Mean-field theory and entanglement in the XY model in a field on a star with three arms

Each site has a spin ½ with Pauli matrices X, Y, Z, and a string is a product of these. Is the lowest energy of a product of single-site states also a lower bound on the lowest eigenvalue E₀?
  (a) H = −2X₁X₂ − 2X₁X₃ − 2X₁X₄ + 3Y₁Y₂ + 2Y₁Y₃ + 2Y₁Y₄ − 2Z₁ − 4Z₂ − 2Z₃ − 2Z₄
  (b) H = −X₁X₂ − X₁X₃ − X₁X₄ − 2Y₁Y₂ − 2Y₁Y₃ − 2Y₁Y₄ − X₁ − X₂ − X₃ − X₄

Bounds are rounded outwards (lower ones down, upper ones up). Percentages come from the rounded numbers as printed.

(a) Such a product, with Bloch vectors (xᵢ, yᵢ, zᵢ), has the energy E = −2x₁x₂ − 2x₁x₃ − 2x₁x₄ + 3y₁y₂ + 2y₁y₃ + 2y₁y₄ − 2z₁ − 4z₂ − 2z₃ − 2z₄. Each vector has length at most 1, so with one Lagrange multiplier for each site,
  L = 5(x₁² + y₁² + z₁²) + 5(x₂² + y₂² + z₂²) + 3(x₃² + y₃² + z₃²) + 3(x₄² + y₄² + z₄²) ≤ 16,
and completing the squares gives
  2E + L + 20/3 = (1/3)(−2x₁ + 3x₃)² + (1/3)(−2x₁ + 3x₄)² + (1/3)(2y₁ + 3y₃)² + (1/3)(2y₁ + 3y₄)² + (1/3)(3z₃ − 2)² + (1/3)(3z₄ − 2)² + (1/5)(−2x₁ + 5x₂)² + (23/15)x₁² + (1/5)(3y₁ + 5y₂)² + (8/15)y₁² + (1/5)(5z₁ − 2)² + (1/5)(5z₂ − 4)².
So every product of single-site states, and every mixture of them, has E ≥ −(16 + 20/3)/2 = −34/3 ≥ −11.3334.

Now allow entanglement, and start from the state with Z₁ = Z₂ = Z₃ = Z₄ = 1. With c = cos θ and s = sin θ, U = exp(iθG/2) has U†PU = cP + i·sPG if P anticommutes with G. Apply U in turn for
  G = X₁Y₂, c₁ = 4/5, s₁ = −3/5
  G = Y₁X₃, c₂ = 4/5, s₂ = −3/5
  G = Y₁X₄, c₃ = 4/5, s₃ = −3/5
Only products of the fixed strings have nonzero means in the starting state, so ⟨X₁X₂⟩ = −s₁c₂c₃ = 48/125, ⟨X₁X₃⟩ = −c₁s₂c₃ = 48/125, ⟨X₁X₄⟩ = −c₁c₂s₃ = 48/125, ⟨Y₁Y₂⟩ = s₁ = −3/5, ⟨Y₁Y₃⟩ = s₂ = −3/5, ⟨Y₁Y₄⟩ = s₃ = −3/5, ⟨Z₁⟩ = c₁c₂c₃ = 64/125, ⟨Z₂⟩ = c₁ = 4/5, ⟨Z₃⟩ = c₂ = 4/5, ⟨Z₄⟩ = c₃ = 4/5. This gives ⟨H⟩ = −2·(48/125) − 2·(48/125) − 2·(48/125) + 3·(−3/5) + 2·(−3/5) + 2·(−3/5) − 2·(64/125) − 4·(4/5) − 2·(4/5) − 2·(4/5) = −13.928. That is 23% deeper than the bound on products. So mean-field theory gives no lower bound, and every ground state is entangled.

On any set of mutually anticommuting strings P, Σ⟨P⟩² ≤ 1, because the operator Σ⟨P⟩P has the mean Σ⟨P⟩² and squares to that same number. These inequalities can be added with weights. The weighted sets
  4 × {X₁X₂, Z₂}
  4 × {Y₁Y₂, Z₂}
  2 × {X₁X₃, Y₁Y₂, Z₁}
  3 × {X₁X₃, Z₃}
  1 × {Y₁Y₃, Z₃}
  1 × {X₁X₄, Y₁Y₂, Z₁}
  4 × {X₁X₄, Y₁Y₃, Z₁}
  1 × {X₁X₂, Y₁Y₄, Z₁}
  4 × {Y₁Y₄, Z₄}
add up to 5⟨X₁X₂⟩² + 5⟨X₁X₃⟩² + 5⟨X₁X₄⟩² + 7⟨Y₁Y₂⟩² + 5⟨Y₁Y₃⟩² + 5⟨Y₁Y₄⟩² + 8⟨Z₁⟩² + 8⟨Z₂⟩² + 4⟨Z₃⟩² + 4⟨Z₄⟩² ≤ 24. By Cauchy–Schwarz, with each squared coupling divided by its coefficient in that sum,
  ⟨H⟩² ≤ 24·(4/5 + 4/5 + 4/5 + 9/7 + 4/5 + 4/5 + 4/8 + 16/8 + 4/4 + 4/4) = 1644/7,
so all states have ⟨H⟩ ≥ −15.3251.

Hence −15.3251 ≤ E₀ ≤ −13.928, a gap of 10% of the trial energy's depth below the spectrum's mean (at 0). Numerically (uncertified) E₀ ≈ −14.1854, so the lower bound has 82% of the slack.

(b) Here E = −x₁x₂ − x₁x₃ − x₁x₄ − 2y₁y₂ − 2y₁y₃ − 2y₁y₄ − x₁ − x₂ − x₃ − x₄. With
  L = 6(x₁² + y₁²) + 3(x₂² + y₂²) + 3(x₃² + y₃²) + 3(x₄² + y₄²) ≤ 15,
we have
  2E + L + 9/5 = (1/3)(−2y₁ + 3y₂)² + (1/3)(−2y₁ + 3y₃)² + (1/3)(−2y₁ + 3y₄)² + 2y₁² + (1/3)(−x₁ + 3x₂ − 1)² + (1/3)(−x₁ + 3x₃ − 1)² + (1/3)(−x₁ + 3x₄ − 1)² + (1/5)(5x₁ − 2)².
So every product of single-site states has E ≥ −(15 + 9/5)/2 = −42/5 = −8.4.

Now allow entanglement, and start from the state with X₁ = X₂ = X₃ = X₄ = 1. Apply U in turn for
  G = Z₁Y₄, c₁ = 15/17, s₁ = −8/17
  G = Y₁Z₃, c₂ = 15/17, s₂ = −8/17
  G = Y₁Z₂, c₃ = 15/17, s₃ = −8/17
Then ⟨X₁X₂⟩ = c₁c₂ = 225/289, ⟨X₁X₃⟩ = c₁c₃ = 225/289, ⟨X₁X₄⟩ = c₂c₃ = 225/289, ⟨Y₁Y₂⟩ = −s₃ = 8/17, ⟨Y₁Y₃⟩ = −s₂ = 8/17, ⟨Y₁Y₄⟩ = −s₁ = 8/17, ⟨X₁⟩ = c₁c₂c₃ = 3375/4913, ⟨X₂⟩ = c₃ = 15/17, ⟨X₃⟩ = c₂ = 15/17, ⟨X₄⟩ = c₁ = 15/17. This gives ⟨H⟩ = −225/289 − 225/289 − 225/289 − 2·(8/17) − 2·(8/17) − 2·(8/17) − 3375/4913 − 15/17 − 15/17 − 15/17 ≤ −8.4931. That is 1.1% deeper than the bound on products, so the ground state is entangled.

The weighted sets
  3 × {Y₁Y₂, X₁}
  3 × {Y₁Y₂, X₂}
  1 × {X₁X₃, Y₁Y₂}
  1 × {X₁X₂, Y₁Y₃}
  3 × {Y₁Y₃, X₃}
  3 × {X₁X₄, Y₁Y₃}
  2 × {X₁X₂, Y₁Y₄}
  2 × {X₁X₃, Y₁Y₄}
  3 × {Y₁Y₄, X₄}
add up to 3⟨X₁X₂⟩² + 3⟨X₁X₃⟩² + 3⟨X₁X₄⟩² + 7⟨Y₁Y₂⟩² + 7⟨Y₁Y₃⟩² + 7⟨Y₁Y₄⟩² + 3⟨X₁⟩² + 3⟨X₂⟩² + 3⟨X₃⟩² + 3⟨X₄⟩² ≤ 21. By Cauchy–Schwarz,
  ⟨H⟩² ≤ 21·(1/3 + 1/3 + 1/3 + 4/7 + 4/7 + 4/7 + 1/3 + 1/3 + 1/3 + 1/3) = 85,
so all states have ⟨H⟩ ≥ −√85 ≥ −9.2196.

Hence −9.2196 ≤ E₀ ≤ −8.4931, a gap of 8.6% of the trial energy's depth below the spectrum's mean (at 0). Numerically E₀ ≈ −8.5696, so the lower bound has 89% of the slack.